A ladder of bounds on the lowest ¹A′, ³A′ and ³A″ levels of HeH₃³⁺ (right-angled pyramid, R = 1.5 bohr)

Two electrons move in the continuum around fixed nuclei: He, H(2) and H(3) are each a distance R from H(1), in three perpendicular directions, where R = 1.5. In atomic units Ĥ = h₁ + h₂ + 1/r₁₂, with h = −∇²/2 − 1/r_H(1) − 2/r_He − 1/r_H(2) − 1/r_H(3). Energies omit the nuclear repulsion, 2·1/1.5 + 2/1.5 + 1/2.121 + 2·2/2.121 ≈ 5.024. The point group is Cs, with H(1) at (0.10, −0.73, 0), He at (−0.93, 0.36, 0), H(2) at (0.87, 0, 1.06) and H(3) at (0.87, 0, −1.06). In each of the sectors ¹A′ (totally symmetric), ³A′ and ³A″ (transforming like z), the levels are E₀ ≤ E₁ ≤ …, with each multiplet counted once. Enclose E₀.

Bounds are rounded outwards (lower ones and ρ down, upper ones up). Percentage gaps come from the printed numbers.

The simplest bound unites the centres. With the hydrogen-like g_A = −∇²/2 − 5/r_A, h = (1/5)g_H(1) + (2/5)g_He + (1/5)g_H(2) + (1/5)g_H(3), so dropping the repulsion and filling each g's shells gives at least −25 for singlets (1s²) and −15.625 for triplets (1s 2s). The states of h below −0.99 are counted by the eigenvalues above 1 of its Birman–Schwinger kernel. Expanding that in 1540 Sturmians, with a bound on the rest, shows that eigenvalue number 14 is at most 0.945, so there are only 13: 9×a′ + 4×a″. Gaussian orbitals |i⟩ approximate those, and 6×a′ + 2×a″ more allow for correlation. Bounds on their residuals prove h ≥ Σ eᵢ|i⟩⟨i| − 0.99(1 − P), where P projects on all 21. These are the main ones used below, with their radius about the centre of charge, their mean inverse distance from each kind of centre (which shows where they sit) and their e:

orbital | √⟨r²⟩ | ⟨1/r_H(1)⟩ | ⟨1/r_He⟩ | ⟨1/r_H(2)⟩ | e
1a′ | 1.16 | 0.84 | 1.78 | 0.55 | −3.727
2a′ | 1.40 | 1.02 | 0.94 | 0.77 | −2.759
1a″ | 1.71 | 0.66 | 0.55 | 0.84 | −2.213
3a′ | 1.71 | 0.86 | 0.61 | 0.61 | −2.062
4a′ | 2.4 | 0.57 | 0.57 | 0.45 | −1.579
2a″ | 2.2 | 0.49 | 0.60 | 0.55 | −1.456
5a′ | 2.3 | 0.51 | 0.60 | 0.50 | −1.444
3a″ | 2.6 | 0.47 | 0.42 | 0.44 | −1.221

¹A′ has 15·16/2 (a′⊗a′) + 6·7/2 (a″⊗a″) = 141 configurations. ³A′ has 15·14/2 (a′⊗a′) + 6·5/2 (a″⊗a″) = 120 configurations. ³A″ has 15·6 (a′⊗a″) = 90 configurations. Without repulsion a configuration has its bare energy, the sum of its e. A state with an electron outside P is only known to lie above −3.727 − 0.99 = −4.717, a ceiling on every bound from these orbitals. Bazley's projection restores part of the repulsion: by Cauchy–Schwarz, 1/r₁₂ is at least the operator that is (Q r₁₂ Q)⁻¹ on a set Q of configurations and 0 elsewhere, so that replacement lowers every level.

Alone in Q, a configuration is lifted by 1/⟨r₁₂⟩, which is less than its true ⟨1/r₁₂⟩, while the others stay at their bare energies. The lowest few are:

sector | configuration | bare | ⟨r₁₂⟩ | bare + 1/⟨r₁₂⟩ | ⟨1/r₁₂⟩
¹A′ | (1a′)² | −3.727 − 3.727 = −7.454 | 1.213 | −6.63 | 1.12
¹A′ | 1a′ 2a′ | −3.727 − 2.759 = −6.486 | 1.526 | −5.83 | 0.935
¹A′ | 1a′ 3a′ | −3.727 − 2.062 = −5.789 | 1.845 | −5.25 | 0.698
¹A′ | (2a′)² | −2.759 − 2.759 = −5.518 | 1.769 | −4.95 | 0.761
³A′ | 1a′ 2a′ | −3.727 − 2.759 = −6.486 | 1.981 | −5.98 | 0.573
³A′ | 1a′ 3a′ | −3.727 − 2.062 = −5.789 | 2.060 | −5.30 | 0.561
³A′ | 1a′ 4a′ | −3.727 − 1.579 = −5.306 | 2.438 | −4.90 | 0.492
³A′ | 1a′ 5a′ | −3.727 − 1.444 = −5.171 | 2.538 | −4.78 | 0.469
³A″ | 1a′ 1a″ | −3.727 − 2.213 = −5.940 | 2.133 | −5.47 | 0.534
³A″ | 1a′ 2a″ | −3.727 − 1.456 = −5.183 | 2.272 | −4.74 | 0.523
³A″ | 2a′ 1a″ | −2.759 − 2.213 = −4.972 | 2.191 | −4.52 | 0.522
³A″ | 1a′ 3a″ | −3.727 − 1.221 = −4.948 | 2.735 | −4.58 | 0.421

With Q made of all configurations of the lowest orbitals (19 s in all), each sector's first two levels are bounded as follows:

orbitals | size of Q in ¹A′ | E₀ ≥ | E₁ ≥ | size of Q in ³A′ | E₀ ≥ | E₁ ≥ | size of Q in ³A″ | E₀ ≥ | E₁ ≥
1 | 1 | −6.630 | −6.486 | 0 | −6.486 | −5.789 | 0 | −5.940 | −5.183
2 | 3 | −6.611 | −5.789 | 1 | −5.982 | −5.789 | 0 | −5.940 | −5.183
3 | 4 | −6.608 | −5.789 | 1 | −5.982 | −5.789 | 2 | −5.472 | −5.183
4 | 7 | −6.603 | −5.760 | 3 | −5.981 | −5.306 | 3 | −5.471 | −5.183
6 | 13 | −6.589 | −5.754 | 7 | −5.969 | −5.297 | 8 | −5.460 | −4.948
9 | 31 | −6.582 | −5.731 | 22 | −5.963 | −5.290 | 14 | −5.459 | −4.948
13 | 55 | −6.578 | −5.723 | 42 | −5.960 | −5.281 | 36 | −5.451 | −4.734
17 | 93 | −6.553 | −5.697 | 76 | −5.949 | −5.274 | 60 | −5.444 | −4.718
21 | 141 | −6.536 | −5.671 | 120 | −5.942 | −5.263 | 90 | −5.442 | ceiling

For a normalized ψ of K symmetrized correlated Gaussians, λ = ⟨Ĥ⟩ is an upper bound and r = (Ĥ − λ)ψ is the residual. If λ < ρ ≤ E₁, then (Ĥ − E₀)(Ĥ − ρ) ≥ 0, which gives Temple's E₀ ≥ λ − ‖r‖²/(ρ − λ). Even with half its kinetic energy, h is certified to stay above −6.2. So with T the electrons' kinetic energy and any s > 0, Ĥ + c ≥ (T + s)/2 for c = 12.4 + s/2. Dividing the product by Ĥ + c discounts the residual's short wavelengths, and gives the weighted bound E₀ ≥ λ − μ(ρ + c)/(ρ − λ) for a certified μ ≥ 2⟨r|(T + s)⁻¹|r⟩. Both norms are rounded up far enough to cover the rounding of λ.

¹A′ has ρ = −5.671, s = 2 and c = 13.4:

K | λ | ‖r‖² | μ | Temple's bound | weighted bound | seconds
4 | −6.413 | 4.47 | 0.134 | −12.44 | −7.809 | 0.3
8 | −6.460 | 2.89 | 0.0611 | −10.13 | −7.059 | 0.8
16 | −6.482 | 2.11 | 0.0146 | −9.09 | −6.622 | 1.4
32 | −6.4872 | 0.966 | 0.00272 | −7.68 | −6.5130 | 3.0
64 | −6.48825 | 0.423 | 0.000398 | −7.006 | −6.49202 | 8.5
128 | −6.488388 | 0.169 | 4.10×10⁻⁵ | −6.696 | −6.488776 | 27
256 | −6.4884011 | 0.0708 | 5.99×10⁻⁶ | −6.5751 | −6.4884578 | 99

In the last row ρ − λ = 0.8174011, so the weighted bound subtracts 5.99×10⁻⁶·7.729/0.8174011 ≤ 0.0000567.

³A′ has ρ = −5.263, s = 2 and c = 13.4:

K | λ | ‖r‖² | μ | Temple's bound | weighted bound | seconds
4 | −5.855 | 4.13 | 0.123 | −12.84 | −7.546 | 0.3
8 | −5.905 | 2.59 | 0.0466 | −9.94 | −6.496 | 0.6
16 | −5.925 | 2.01 | 0.0142 | −8.97 | −6.100 | 1.4
32 | −5.9309 | 0.906 | 0.00253 | −7.29 | −5.9618 | 3.0
64 | −5.93184 | 0.398 | 0.000365 | −6.527 | −5.93629 | 8.7
128 | −5.931973 | 0.157 | 4.53×10⁻⁵ | −6.167 | −5.932525 | 27
256 | −5.9319875 | 0.0640 | 6.73×10⁻⁶ | −6.0277 | −5.9320694 | 99

In the last row ρ − λ = 0.6689875, so the weighted bound subtracts 6.73×10⁻⁶·8.137/0.6689875 ≤ 0.0000819.

³A″ has ρ = −4.717, s = 2 and c = 13.4:

K | λ | ‖r‖² | μ | Temple's bound | weighted bound | seconds
4 | −5.361 | 3.40 | 0.106 | −10.65 | −6.791 | 0.2
8 | −5.403 | 2.77 | 0.0474 | −9.45 | −6.003 | 0.5
16 | −5.420 | 1.46 | 0.0120 | −7.50 | −5.569 | 1.2
32 | −5.4250 | 0.691 | 0.00257 | −6.401 | −5.4566 | 3.1
64 | −5.42593 | 0.343 | 0.000409 | −5.910 | −5.43094 | 8.2
128 | −5.426075 | 0.139 | 5.86×10⁻⁵ | −5.623 | −5.426793 | 25
256 | −5.426094 | 0.0587 | 1.10×10⁻⁵ | −5.5089 | −5.426229 | 93

In the last row ρ − λ = 0.709094, so the weighted bound subtracts 1.10×10⁻⁵·8.683/0.709094 ≤ 0.000135.

Here are the lower bounds together. In brackets is each one's gap to the best upper bound, relative to the ionization energy (the ion's ground energy, from a separate trial function, less this level's upper bound: −3.726 + 6.488 = 2.762 for ¹A′, −3.726 + 5.931 = 2.205 for ³A′, −3.726 + 5.426 = 1.700 for ³A″).

method | ¹A′ | ³A′ | ³A″
united centres | −25 (670%) | −15.625 (440%) | −15.625 (600%)
bare | −7.454 (35%) | −6.486 (25%) | −5.940 (30%)
Bazley, one configuration | −6.630 (5.1%) | −5.982 (2.3%) | −5.472 (2.7%)
Bazley, 21 orbitals | −6.536 (1.7%) | −5.942 (0.45%) | −5.442 (0.94%)
Temple | −6.5751 (3.1%) | −6.0277 (4.3%) | −5.5089 (4.9%)
weighted | −6.4884578 (0.0021%) | −5.9320694 (0.0037%) | −5.426229 (0.0079%)
E₀ ∈ | [−6.4884578, −6.4884011] | [−5.9320694, −5.9319875] | [−5.426229, −5.426094]

³A′ − ¹A′ is in [0.5563317, 0.5564703], and the first row whose bound on ³A′ proves that order is "bare". ³A″ − ¹A′ is in [1.0621721, 1.0623638], and the first row whose bound on ³A″ proves that order is "bare". Adding at least 5.023 for the centres puts ¹A′ above −1.466, at least 1.381 above separated ground-state He + H⁺ + H⁺ + H⁺ (at most −(2 − 5/16)² ≤ −2.847, by a screened 1s² trial function). Adding at least 5.023 for the centres puts ³A′ above −0.910, at least 1.590 above separated ground-state He⁺ + H + H⁺ + H⁺ (−2 − 1/2 = −2.5). The lowest triplet is ³A′, as the same methods give ³A″ ≥ −5.426229. The last trial functions have these means, which are not bounds (Σ runs over the electrons, and equivalent centres are averaged):

state | kinetic energy | r₁₂ | 1/r₁₂ | Σ1/r_H(1) | Σ1/r_He | Σ1/r_H(2)
¹A′ | 2.735 | 1.56 | 0.825 | 1.799 | 2.927 | 1.197
³A′ | 3.250 | 2.11 | 0.532 | 1.772 | 2.647 | 1.324
³A″ | 2.866 | 2.30 | 0.490 | 1.451 | 2.284 | 1.382